Choosing N-representability conditions beyond P, Q and G: 6 electrons in 6 orbitals of Si₂²⁺ at 2.62 Å

Si₂²⁺, with its nuclei 2.62 Å apart along z. We keep 6 electrons in 6 localized RHF/cc-pVTZ orbitals, and freeze the other 20. Filled in the mean field: 1 = s(Si1), 2 = s(Si2), 3 = σ(Si1–Si2). Empty: 4 = px(Si1), 5 = py(Si2), 6 = σ*(Si1–Si2).

H = Σ h_pq E_pq + ½ Σ (pq|rs)(E_pq E_rs − δ_qr E_ps), where E_pq = a_p†a_q + b_p†b_q, and a and b annihilate up and down electrons. Our bounds are for this finite model, defined by these rounded integrals, with h_pq = h_qp, (pq|rs) = (qp|rs) = (rs|pq) and all others zero. All energies are in millihartree.
h11 = −2302, h22 = −2302, h33 = −2476, h44 = −2014, h55 = −2014, h66 = −1977, h12 = 22, h13 = −177, h16 = −125, h23 = −177, h26 = 125
(11|11) = 452, (11|22) = 160, (11|33) = 294, (11|44) = 384, (11|55) = 168, (11|66) = 291, (22|22) = 452, (22|33) = 294, (22|44) = 168, (22|55) = 384, (22|66) = 291, (33|33) = 450, (33|44) = 293, (33|55) = 293, (33|66) = 342, (44|44) = 378, (44|55) = 176, (44|66) = 270, (55|55) = 378, (55|66) = 270, (66|66) = 310
(12|12) = 1, (13|13) = 23, (14|14) = 81, (16|16) = 41, (23|23) = 23, (25|25) = 81, (26|26) = 41, (34|34) = 14, (35|35) = 14, (36|36) = 77, (46|46) = 13, (56|56) = 13
(11|12) = −1, (11|13) = −7, (11|16) = −23, (11|23) = 8, (11|26) = −32, (11|36) = 85, (22|12) = −1, (22|13) = 8, (22|16) = 32, (22|23) = −7, (22|26) = 23, (22|36) = −85, (33|12) = −9, (33|13) = 41, (33|16) = 48, (33|23) = 41, (33|26) = −48, (44|12) = −4, (44|13) = 11, (44|16) = 5, (44|23) = 11, (44|26) = −30, (44|36) = 67, (55|12) = −4, (55|13) = 11, (55|16) = 30, (55|23) = 11, (55|26) = −5, (55|36) = −67, (66|12) = −4, (66|13) = 15, (66|16) = 20, (66|23) = 15, (66|26) = −20
(12|13) = −3, (12|16) = −5, (12|23) = −3, (12|26) = 5, (13|16) = 28, (13|23) = 3, (13|26) = −4, (13|36) = 8, (14|24) = −2, (14|34) = 10, (14|46) = 10, (15|25) = −2, (15|35) = −1, (15|56) = 1, (16|23) = 4, (16|26) = −3, (16|36) = −6, (23|26) = −28, (23|36) = −8, (24|34) = −1, (24|46) = −1, (25|35) = 10, (25|56) = −10, (26|36) = −6, (34|46) = 12, (35|56) = −12

How cheaply can we bound the energy E of the lowest singlet to within 0.3? The variational 2-RDM (two-electron reduced density matrix) lower bound, or bootstrap, is a semidefinite program. Its unknowns are the one- and two-body moments (expectation values), and it minimizes ⟨H⟩ under conditions that the true state meets. The moments that it finds, the minimizer, need not be those of any state. They can be taken real, and averaged over spin rotations and the changes of orbitals' signs that leave H unchanged. We start with the sum rules ⟨N⟩ = 6, ⟨E_pq N⟩ = 6⟨E_pq⟩ and ⟨S²⟩ = 0, and with ⟨O†O⟩ ≥ 0 for every O that removes two electrons (the P condition), adds two (Q) or moves one (G). At each step we try further conditions, going on to larger ones, up to a limit, if none gains much. We shortlist them by their results, and from that list keep the cheapest that meets the target, or else the cheapest that gains at least half as much as the best.

For orbital 1, say, α1 = a1†a1, β1 = b1†b1, α1′ = 1 − α1, n1 = E11, m1 = 2 − n1, S1 is its spin, and z1, s1 and d1 project on zero, single and double occupation. A configuration lists the number of electrons in each orbital. The upper bound comes from a trial state, here the lowest singlet eigenvector, at −9945.369. Its main configurations, with their weights rounded down, are 222000 93.3%, 022200 2.0%, 202020 2.0%, 220002 1.2%, 211002 0.20%, 121002 0.20%. Numbers are computed in floating point unless they are called proved. Proved bounds are rounded outwards. Unproved energies and gains can be off by 1 in their last digit, as we round them so that they add up. Working uses the printed numbers, an expectation value given without working uses the unrounded moments, and a 0 may be a small number rounded.

Step 1. P, Q and G give −9949.543, which leaves a gap of 4.174. We show a few of the moments, rounded, in units of 10⁻⁴. We mostly pick ones that differ a lot from the trial state's, or that a test below depends on.
moment | meaning | trial state | minimizer
d6 | σ*(Si1–Si2) doubly occupied | 209 | 249
m3 | holes in σ(Si1–Si2) | 352 | 621
m1n6 | holes in s(Si1) times electrons in σ*(Si1–Si2) | 126 | 468
m3n6 | holes in σ(Si1–Si2) times electrons in σ*(Si1–Si2) | 628 | 858
S4·S5 | spin correlation of px(Si1) and py(Si2) | 0 | −112
E31 | an electron from s(Si1) to σ(Si1–Si2) | 164 | 273
E53E65 | electrons from σ(Si1–Si2) to py(Si2) and from py(Si2) to σ*(Si1–Si2) | 7 | 200
Against the trial state, the minimizer changes the terms of H that move no electrons by +13.25. Among the others, it saves most on moving an electron from σ(Si1–Si2) to σ*(Si1–Si2) (−3.82), then an electron from s(Si1) to σ(Si1–Si2) (−2.77), then an electron from s(Si2) to σ(Si1–Si2) (−2.77).
With K = n4 + n5 + n6 electrons excited, ⟨K(K − 1)⟩/⟨K⟩ would be 1 for double excitations alone. It is 1.08 in the trial state and 1.77 in the minimizer, whose excitations come in larger bunches.

To find the numbered tests, we scan thousands of simple inequalities at the minimizer, and pick a few that it breaks, favouring short ones with a large estimated gain.

Erdahl's T2 condition is ⟨O†O + OO†⟩ ≥ 0 for any sum O of products of a creator followed by two annihilators. The three-body terms cancel.
(1) This tests the amplitude for moving an electron from σ(Si1–Si2) to σ*(Si1–Si2) with the T2 operators u = b6†a3a6, v = b5†a5a6 and w = b5†a3a5, writing (u,v) for ⟨u†v + vu†⟩.
(u,u) = ⟨α3α6β6′ + α3′α6′β6⟩ = ⟨½ n6 − d6 + ⅔ S3·S6⟩ = ½(505) − 249 + ⅔(−5) ≈ 0.2
(v,v) = ⟨α5β5′α6 + α5′β5α6′⟩ = ⟨½ n5 − d5 + ⅔ S5·S6⟩ = ½(710) − 258 + ⅔(2) ≈ 98
(w,w) = ⟨α3α5β5′ + α3′α5′β5⟩ = ⟨½ n5 − d5 + ⅔ S3·S5⟩ = ½(710) − 258 + ⅔(−25) ≈ 80
(u,v) = ⟨−a5†b6†b5a3⟩ = ⟨−⅙ E63n5 − ⅓ E53E65⟩ = −⅙(−12) − ⅓(200) ≈ −65
(u,w) = ⟨−a5†b6†b5a6⟩ = ⟨⅔ S5·S6⟩ = ⅔(2) ≈ 1.3
(v,w) = ⟨−a6†a3α5 + a6†a3β5⟩ = ⟨⅙ E63n5 + ⅓ E53E65⟩ = ⅙(−12) + ⅓(200) ≈ 65
For O = 4u + 2v − w, (O,O) = 16(0.2) + 4(98) + 80 + 16(−65) − 8(1.3) − 4(65) ≈ −835, which is impossible. The trial state gives 55.

(2) An odd number of electrons in s(Si1), σ(Si1–Si2) and σ*(Si1–Si2) leaves a net spin. With Y = m1 + m3 − n6 − 1 and T = S1 + S3 + S6, Y + 2Tz is odd, so its square is at least 1, and averaging over rotations gives 3Y² + 4T² ≥ 3.
⟨Y²⟩ = ⟨1 − m1 − m3 + 3 n6 + 2 z1 + 2 z3 + 2 d6 + 2 m1m3 − 2 m1n6 − 2 m3n6⟩ = 10000 − 652 − 621 + 3(505) + 2(280) + 2(223) + 2(249) + 2(300) − 2(468) − 2(858) = 9694
⟨T²⟩ = ⟨¾ s1 + ¾ s3 + ¾ s6 + 2 S1·S3 + 2 S1·S6 + 2 S3·S6⟩ = ¾(93) + ¾(174) + ¾(7) + 2(−37) + 2(−2) + 2(−5) = 117.5
⟨3Y² + 4T² − 3⟩ = 3(9694) + 4(117.5) − 30000 = −448, which is impossible. The trial state gives 656.

T1 is like T2, but for products of three annihilators. T2′ extends T2 by letting each of its two squares add its own single annihilators, on any of the same orbitals, to O. Braces limit O to some orbitals. Three sets in braces give the orbitals for each of O's three factors. Doublet or quartet limits O to that spin. We can ask that a few orbitals have a positive reduced density matrix, with only the electron numbers and spins that the other orbitals can complete. Its higher moments are new unknowns, shared with any other condition on those orbitals. The Brillouin conditions are ⟨[H, E_pq]⟩ = 0, which holds in any eigenstate.
A condition's cost is its number of Lagrange multipliers: one for an equation or inequality, and r(r + 1)/2 for each spin block with r rows, which makes 2034 for P, Q and G. Its least eigenvalue is that of its matrix at the current minimizer, in the moments' units, with a row for each distinct product of operators. Its gain is the rise in the bound when we add it and solve again. A density matrix has a row for each allowed state. Higher moments are chosen to make the least eigenvalue as large as possible, even where kept conditions share them.
To search for good orbitals for a type of condition, we estimate the gains of many choices, solve with up to three of the most promising, and list the best. Other candidates may just take the orbitals of a numbered test. In all we solve with 16 conditions, and list 9.
condition | cost | least eigenvalue | gain
Brillouin conditions | 15 | – | 0.000
(2) for every choice of orbitals | 20 | – | 0.108
T1 on {2,5,6} | 37 | −42 | 0.277
T1 on {2}{5,6}{2,3,5,6} | 61 | −80 | 0.759
density matrix of {1,3,6} | 105 | −5.4 | 0.877
(1) for every choice of orbitals | 120 | – | 0.270
T2 on {5,6}†{3,5}{5,6} | 126 | −41 | 0.342
quartet T2 on {2,5,6}†{2,5,6}{3,5,6} | 171 | −45 | 0.704
T2′ on {2,3,6}†{6}{2,3} | 192 | −27 | 0.506
Nothing comes from the Brillouin conditions, since P, Q and G are the same in any orbitals, so that no rotation of the minimizer can lower its energy. We keep T1 on {2}{5,6}{2,3,5,6}, and the gap falls to 3.415.

Step 2.
moment | meaning | trial state | minimizer
m1n4 | holes in s(Si1) times electrons in px(Si1) | 879 | 1092
m1n6 | holes in s(Si1) times electrons in σ*(Si1–Si2) | 126 | 435
n4n6 | electrons in px(Si1) times electrons in σ*(Si1–Si2) | 18 | 345
S4·S5 | spin correlation of px(Si1) and py(Si2) | 0 | −76
E32 | an electron from s(Si2) to σ(Si1–Si2) | 164 | 301
⟨K(K − 1)⟩/⟨K⟩ is 1.57, against 1.08 in the trial state.

(3) An odd number of electrons in s(Si1), σ(Si1–Si2) and σ*(Si1–Si2) leaves a net spin. With Y = m1 + m3 − n6 − 1 and T = S1 + S3 − S6, Y + 2Tz is odd, so 3Y² + 4T² ≥ 3.
⟨Y²⟩ = ⟨1 − m1 − m3 + 3 n6 + 2 z1 + 2 z3 + 2 d6 + 2 m1m3 − 2 m1n6 − 2 m3n6⟩ = 10000 − 630 − 578 + 3(499) + 2(274) + 2(209) + 2(247) + 2(225) − 2(435) − 2(834) = 9661
⟨T²⟩ = ⟨¾ s1 + ¾ s3 + ¾ s6 + 2 S1·S3 − 2 S1·S6 − 2 S3·S6⟩ = ¾(82) + ¾(160) + ¾(5) + 2(−30) − 2(−3) − 2(−4) ≈ 139
⟨3Y² + 4T² − 3⟩ = 3(9661) + 4(139) − 30000 = −461, which is impossible. The trial state gives 702.

(4) This tests the amplitude for moving a pair from px(Si1) to σ*(Si1–Si2) with the T1 operators u = a1a4b4 and v = a1a6b6.
(u,u) = ⟨α1α4β4 + α1′α4′β4′⟩ = ⟨½ m1 + d4 − ½ m1n4⟩ = ½(630) + 263 − ½(1092) = 32
(v,v) = ⟨α1α6β6 + α1′α6′β6′⟩ = ⟨½ m1 + d6 − ½ m1n6⟩ = ½(630) + 247 − ½(435) = 344.5
(u,v) = ⟨a6†b6†b4a4⟩ = ⟨½ E64²⟩ = ½(308) = 154
For O = 3u − v, (O,O) = 9(32) + 344.5 − 6(154) = −291.5, which is impossible. The trial state gives 135.

We solve with 16 conditions, and list 8.
condition | cost | least eigenvalue | gain
T1 on {1,4,6} | 37 | −37 | 0.223
quartet T2 on {1,2,6}†{1,6}{3,6} | 45 | −31 | 0.270
T2 on {1,6}†{6}{1,3} | 46 | −11 | 0.146
T2′ on {1}†{5}{1,2} | 58 | −17 | 0.040
density matrix of {1,3,6} | 105 | −3.3 | 0.629
density matrix of {1,4,6} | 105 | −4.0 | 0.441
T1 on {4}{1,3,6}{1,2,3,6} | 141 | −51 | 0.817
density matrices of {1,3,6} and {2,3,6} | 210 | −3.3 | 1.129
We keep the density matrix of {1,3,6}, and the gap falls to 2.786.

Step 3.
moment | meaning | trial state | minimizer
m3 | holes in σ(Si1–Si2) | 352 | 520
m1n4 | holes in s(Si1) times electrons in px(Si1) | 879 | 1011
m1n6 | holes in s(Si1) times electrons in σ*(Si1–Si2) | 126 | 319
m3n5 | holes in σ(Si1–Si2) times electrons in py(Si2) | 53 | 301
E32 | an electron from s(Si2) to σ(Si1–Si2) | 164 | 295
⟨K(K − 1)⟩/⟨K⟩ is 1.52, against 1.08 in the trial state.

(5) This tests the amplitude for moving an electron from σ(Si1–Si2) to σ*(Si1–Si2) with the T1 operators u = a1b4a6, v = a1a3b4 and w = b1a4a6.
(u,u) = ⟨α1β4α6 + α1′β4′α6′⟩ = ⟨½ m1 − ¼ m1n4 − ¼ m1n6 + ¼ n4n6 − ⅓ S1·S4 + ⅓ S1·S6 − ⅓ S4·S6⟩ = −2, which is already impossible
(v,v) = ⟨α1α3β4 + α1′α3′β4′⟩ = ⟨½ n4 + ¼ m1m3 − ¼ m1n4 − ¼ m3n4 + ⅓ S1·S3 − ⅓ S1·S4 − ⅓ S3·S4⟩ = 24
(w,w) = ⟨β1α4α6 + β1′α4′α6′⟩ = ⟨½ m1 − ¼ m1n4 − ¼ m1n6 + ¼ n4n6 − ⅓ S1·S4 − ⅓ S1·S6 + ⅓ S4·S6⟩ = −1, which is already impossible
(u,v) = ⟨a6†a3α1′ − a6†a3β4⟩ = ⟨⅙ E63m1 − ⅓ E63n4 + ⅙ E61E13 − ⅙ E43E64⟩ = 24
(u,w) = ⟨−a1†b4†b1a4⟩ = ⟨⅔ S1·S4⟩ = 12
(v,w) = 0
For O = 2u − v − w, (O,O) = 4(−2) + 24 + (−1) − 4(24) − 4(12) + 2(0) = −129, which is impossible. The trial state gives 3.

We solve with 31 conditions, and list 12. From a long list like this one we also drop some at random, but never the best of all.
condition | cost | least eigenvalue | gain
(5) with any coefficients | 6 | −22 | 0.168
T1 on {1,4,6} | 37 | −26 | 0.176
T1 on {1}{4,6}{1,3,4,6} | 61 | −33 | 0.354
quartet T2 on {2,3}†{1,3,6}{2,3,6} | 78 | −31 | 0.312
T2′ on {1,2} | 81 | −5.4 | 0.009
T2′ on {2,6}†{6}{1,3} | 146 | −24 | 0.134
density matrices of {1,3,6} and {2,3,6} | 210 | −2.8 | 0.500
T2 on {1,3,6}†{4}{1,3,6} | 216 | −28 | 0.283
T1 on {1,3,4,6} | 220 | −35 | 0.596
T2′ on {2,3}†{1,2,3}{2,3,6} | 744 | −32 | 0.319
density matrix of {1,3,4,6} | 860 | −1.4 | 1.333
T1 on {1,2,3,4,6} | 875 | −46 | 1.105
We keep the density matrix of {1,3,4,6}, and the gap falls to 1.453.

Step 4.
moment | meaning | trial state | minimizer
m1m2 | holes in s(Si1) times holes in s(Si2) | 25 | 306
m1n5 | holes in s(Si1) times electrons in py(Si2) | 24 | 309
m2n5 | holes in s(Si2) times electrons in py(Si2) | 879 | 990
m2n6 | holes in s(Si2) times electrons in σ*(Si1–Si2) | 126 | 285
E32 | an electron from s(Si2) to σ(Si1–Si2) | 164 | 232
Against the trial state, the minimizer changes the terms of H that move no electrons by +5.16. Among the others, it saves most on moving an electron from s(Si2) to σ(Si1–Si2) (−1.62), then an electron from s(Si1) to σ(Si1–Si2) (−0.96), then a pair from σ(Si1–Si2) to σ*(Si1–Si2) (−0.87).
⟨K(K − 1)⟩/⟨K⟩ is 1.53, against 1.08 in the trial state.

(6) This tests the amplitude for moving a pair from s(Si2) to σ(Si1–Si2) with the T1 operators u = a2b2a5, v = b2a5a6 and w = a3b3a5.
(u,u) = ⟨α2β2α5 + α2′β2′α5′⟩ = ⟨½ n5 + z2 − ½ m2n5⟩ = ½(549) + 249 − ½(990) = 28.5
(v,v) = ⟨β2α5α6 + β2′α5′α6′⟩ = ⟨½ m2 − ¼ m2n5 − ¼ m2n6 + ¼ n5n6 − ⅓ S2·S5 − ⅓ S2·S6 + ⅓ S5·S6⟩ = ½(562) − ¼(990) − ¼(285) + ¼(210) − ⅓(2) − ⅓(−4) + ⅓(1) = 15.75
(w,w) = ⟨α3β3α5 + α3′β3′α5′⟩ = ⟨½ n5 + z3 − ½ m3n5⟩ = ½(549) + 175 − ½(155) = 372
(u,v) = ⟨−a6†a2β2′ + a6†a2α5⟩ = ⟨−½ E62m2 + ⅙ E62n5 − ⅙ E52E65⟩ = −½(15) + ⅙(−28) − ⅙(21) ≈ −15.7
(u,w) = ⟨a3†b3†b2a2⟩ = ⟨½ E32²⟩ = ½(210) = 105
(v,w) = ⟨a6†b2†b3a3⟩ = ⟨½ E23E63⟩ = ½(3) = 1.5
For O = 4u + 3v − w, (O,O) = 16(28.5) + 9(15.75) + 372 + 24(−15.7) − 8(105) − 6(1.5) ≈ −256, which is impossible. The trial state gives 41.

(7) This tests the amplitude for moving an electron from s(Si2) to σ(Si1–Si2) with the T2 operators u = b2†a2a3, v = b3†a2a3 and w = b2†a3a6.
(u,u) = ⟨α2β2′α3 + α2′β2α3′⟩ = ⟨½ m2 − z2 + ⅔ S2·S3⟩ = ½(562) − 249 + ⅔(−31) ≈ 11.3
(v,v) = ⟨α2α3β3′ + α2′α3′β3⟩ = ⟨½ m3 − z3 + ⅔ S2·S3⟩ = ½(442) − 175 + ⅔(−31) ≈ 25.3
(w,w) = ⟨β2′α3α6 + β2α3′α6′⟩ = ⟨½ m3 − ¼ m2m3 + ¼ m2n6 − ¼ m3n6 + ⅓ S2·S3 + ⅓ S2·S6 + ⅓ S3·S6⟩ = ½(442) − ¼(127) + ¼(285) − ¼(728) + ⅓(−31) + ⅓(−4) + ⅓(−4) = 65.5
(u,v) = ⟨−b3†b2 + b3†b2α2′ + b3†b2α3′⟩ = ⟨−½ E32 + ½ m3E32 + ½ E32m2⟩ = −½(232) + ½(98) + ½(86) = −24
(u,w) = ⟨−a6†a2β2′ + a6†a2α3′⟩ = ⟨−½ E62m2 + ⅙ E62m3 + ⅙ E63E32⟩ = −½(15) + ⅙(−43) + ⅙(−52) ≈ −23.3
(v,w) = ⟨a6†b3†b2a2⟩ = ⟨½ E32E62⟩ = ½(0) = 0
For O = 5u + 3v + w, (O,O) = 25(11.3) + 9(25.3) + 65.5 + 30(−24) + 10(−23.3) + 6(0) ≈ −377, which is impossible. The trial state gives 118.

We solve with 18 conditions, and list 10.
condition | cost | least eigenvalue | gain
T1 on {5}{2,3}{2,3,6} | 42 | −16 | 0.214
(7) for every choice of orbitals | 120 | – | 0.094
T1 on {2,3,5,6} | 220 | −19 | 0.376
density matrices of {1,2,3}, {1,2,6}, {2,3,5} and {2,3,6} | 420 | −1.8 | 0.706
T2 on {2,3,6} | 423 | −15 | 0.153
T1 on {1,2,3,4,6} | 875 | −22 | 0.204
T1 on {1,2,3,5,6} | 875 | −33 | 0.746
quartet T2 on {1,2,3}†{2,4,5,6}{1,3,4,5,6} | 903 | −23 | 0.331
T2′ on {2,3,5}†{2,3}{2,3,5,6} | 1110 | −22 | 0.450
T2 on {1,2,3,5}†{3,5}{2,5,6} | 1200 | −22 | 0.364
We keep T1 on {2,3,5,6}, and the gap falls to 1.077.

Step 5.
moment | meaning | trial state | minimizer
z2 | s(Si2) empty | 232 | 244
m1m2 | holes in s(Si1) times holes in s(Si2) | 25 | 317
m1n5 | holes in s(Si1) times electrons in py(Si2) | 24 | 321
m2n4 | holes in s(Si2) times electrons in px(Si1) | 24 | 256
E32 | an electron from s(Si2) to σ(Si1–Si2) | 164 | 220
⟨K(K − 1)⟩/⟨K⟩ is 1.55, against 1.08 in the trial state.

(8) This tests the amplitude for moving an electron from s(Si1) to s(Si2) with the T1 operators u = b1a4a5, v = b2a4a5 and w = a2a4b5.
(u,u) = ⟨β1α4α5 + β1′α4′α5′⟩ = ⟨½ m1 − ¼ m1n4 − ¼ m1n5 + ¼ n4n5 − ⅓ S1·S4 − ⅓ S1·S5 + ⅓ S4·S5⟩ = 12
(v,v) = ⟨β2α4α5 + β2′α4′α5′⟩ = ⟨½ m2 − ¼ m2n4 − ¼ m2n5 + ¼ n4n5 − ⅓ S2·S4 − ⅓ S2·S5 + ⅓ S4·S5⟩ = 20
(w,w) = ⟨α2α4β5 + α2′α4′β5′⟩ = ⟨½ m2 − ¼ m2n4 − ¼ m2n5 + ¼ n4n5 + ⅓ S2·S4 − ⅓ S2·S5 − ⅓ S4·S5⟩ = 28
(u,v) = ⟨−b2†b1 + b2†b1α4 + b2†b1α5⟩ = ⟨−½ E21 + ⅓ E21n4 + ⅓ E21n5 + ⅙ E41E24 + ⅙ E51E25⟩ = 31
(u,w) = ⟨−a2†b5†b1a5⟩ = ⟨−⅙ E21n5 − ⅓ E51E25⟩ = −9
(v,w) = ⟨−a2†b5†b2a5⟩ = ⟨⅔ S2·S5⟩ = 1
For O = 4u − 3v + w, (O,O) = 16(12) + 9(20) + 28 − 24(31) + 8(−9) − 6(1) = −422, which is impossible. The trial state gives 432.

(9) This tests the amplitude for moving an electron from s(Si2) to σ(Si1–Si2) with the T2 operators u = b2†a2a3, v = b3†a2a3, w = b2†a1a2 and x = b2†a3a6.
(u,u) = ⟨α2β2′α3 + α2′β2α3′⟩ = ⟨½ m2 − z2 + ⅔ S2·S3⟩ = 7
(v,v) = ⟨α2α3β3′ + α2′α3′β3⟩ = ⟨½ m3 − z3 + ⅔ S2·S3⟩ = 26
(w,w) = ⟨α1α2β2′ + α1′α2′β2⟩ = ⟨½ m2 − z2 + ⅔ S1·S2⟩ = 28
(x,x) = ⟨β2′α3α6 + β2α3′α6′⟩ = ⟨½ m3 − ¼ m2m3 + ¼ m2n6 − ¼ m3n6 + ⅓ S2·S3 + ⅓ S2·S6 + ⅓ S3·S6⟩ = 60
(u,v) = ⟨−b3†b2 + b3†b2α2′ + b3†b2α3′⟩ = ⟨−½ E32 + ½ m3E32 + ½ E32m2⟩ = −17
(u,w) = ⟨a3†a1α2′ − a3†a1β2′⟩ = ⟨−⅙ E31m2 + ⅓ E32E21⟩ = −1
(u,x) = ⟨−a6†a2β2′ + a6†a2α3′⟩ = ⟨−½ E62m2 + ⅙ E62m3 + ⅙ E63E32⟩ = −21
(v,w) = ⟨a3†b2†b3a1⟩ = ⟨−⅙ E21m3 + ⅓ E23E31⟩ = 20
(v,x) = ⟨a6†b3†b2a2⟩ = ⟨½ E32E62⟩ = 1
(w,x) = ⟨a3†a6†a2a1⟩ = ⟨⅙ E31E62 − ⅙ E61E32⟩ = 22
For O = 6u + 4v − 3w + 2x, (O,O) = 36(7) + 16(26) + 9(28) + 4(60) + 48(−17) − 36(−1) + 24(−21) − 24(20) + 16(1) − 12(22) = −852, which is impossible. The trial state gives 127.

We solve with 12 conditions, and list 9.
condition | cost | least eigenvalue | gain
(9) alone | 1 | – | 0.095
(9) with any coefficients | 10 | −14 | 0.108
T1 on {4}{5}{1,2} | 13 | −20 | 0.012
T1 on {1,2,3,6} | 220 | −14 | 0.073
T2′ on {2,3}†{1,3}{2,6} | 336 | −16 | 0.126
density matrices of {1,2,3}, {1,2,6}, {2,3,5} and {2,3,6} | 420 | −2.0 | 0.473
quartet T2 on {1,2,3,6}†{1,3,5,6}{2,3,5,6} | 820 | −30 | 0.418
T1 on {1,2,3,5,6} | 875 | −22 | 0.370
T1 on {2,6}{3,4,5,6}{1,2,3,4,5} | 1264 | −26 | 0.286
We keep the density matrices of {1,2,3}, {1,2,6}, {2,3,5} and {2,3,6}, and the gap falls to 0.604.

Step 6.
moment | meaning | trial state | minimizer
m1m2 | holes in s(Si1) times holes in s(Si2) | 25 | 322
m1n5 | holes in s(Si1) times electrons in py(Si2) | 24 | 325
m2n4 | holes in s(Si2) times electrons in px(Si1) | 24 | 248
E31 | an electron from s(Si1) to σ(Si1–Si2) | 164 | 191
E32 | an electron from s(Si2) to σ(Si1–Si2) | 164 | 187
⟨K(K − 1)⟩/⟨K⟩ is 1.51, against 1.08 in the trial state.

The stability condition is ⟨[O†, [H, O]]⟩ ≥ 0 for every combination O of the E_pq, which keeps N and S and so can't lower the energy.
We solve with 15 conditions, and list 10.
condition | cost | least eigenvalue | gain
Brillouin conditions | 15 | – | 0.003
T2 on {1,2,6}†{1,6}{2,3} | 378 | −9.8 | 0.058
stability condition | 666 | – | 0.000
quartet T2 on {1,2,3,6}†{1,3,5,6}{2,3,5,6} | 820 | −13 | 0.110
quartet T2 on {1,2,5,6}†{1,3,5,6}{2,3,5,6} | 820 | −12 | 0.098
T1 on {1,2,3,5,6} | 875 | −8.1 | 0.143
T2′ on {1,3,6}†{1,6}{1,2,3} | 981 | −12 | 0.070
density matrices of {1,2,3,6} and {2,3,5,6} | 1720 | −0.91 | 0.576
quartet T2 on {1,2,3,6}†{1,3,4,5,6}{2,3,4,5,6} | 1830 | −13 | 0.119
all of T1 | 2695 | −16 | 0.205
We keep the density matrices of {1,2,3,6} and {2,3,5,6}, and the gap falls to 0.028.

These six additions cost 3386, and meet the target. Leaving out each addition in turn would lose 0.000, 0.000, 0.304, 0.000, 0.000 and 0.576. So the density matrices of {1,2,3}, {1,2,6}, {2,3,5} and {2,3,6}, the costliest that the target can spare, could now be dropped, which would save 420 and leave a gap of 0.028. For comparison, P, Q and G would leave 1.161 with all of T1 at a cost of 2695, or 0.039 with all of T2′ at a cost of 30201.

For the conditions that we kept, the Lagrange multipliers write H as a constant plus terms with nonnegative expectation values (a sum-of-squares certificate, too long to print). Rounding them and the trial state, checking in exact arithmetic and rounding the result outwards proves −9945.398 ≤ E ≤ −9945.369.
Evaluating the certificate in the trial state shows where the remaining gap is, rounded so as to add up: 0.008 in P, 0.002 in Q, 0.011 in G, 0.002 in the density matrix of {1,3,4,6} and 0.005 in the density matrices of {1,2,3,6} and {2,3,5,6}. The other conditions have under 0.001 each.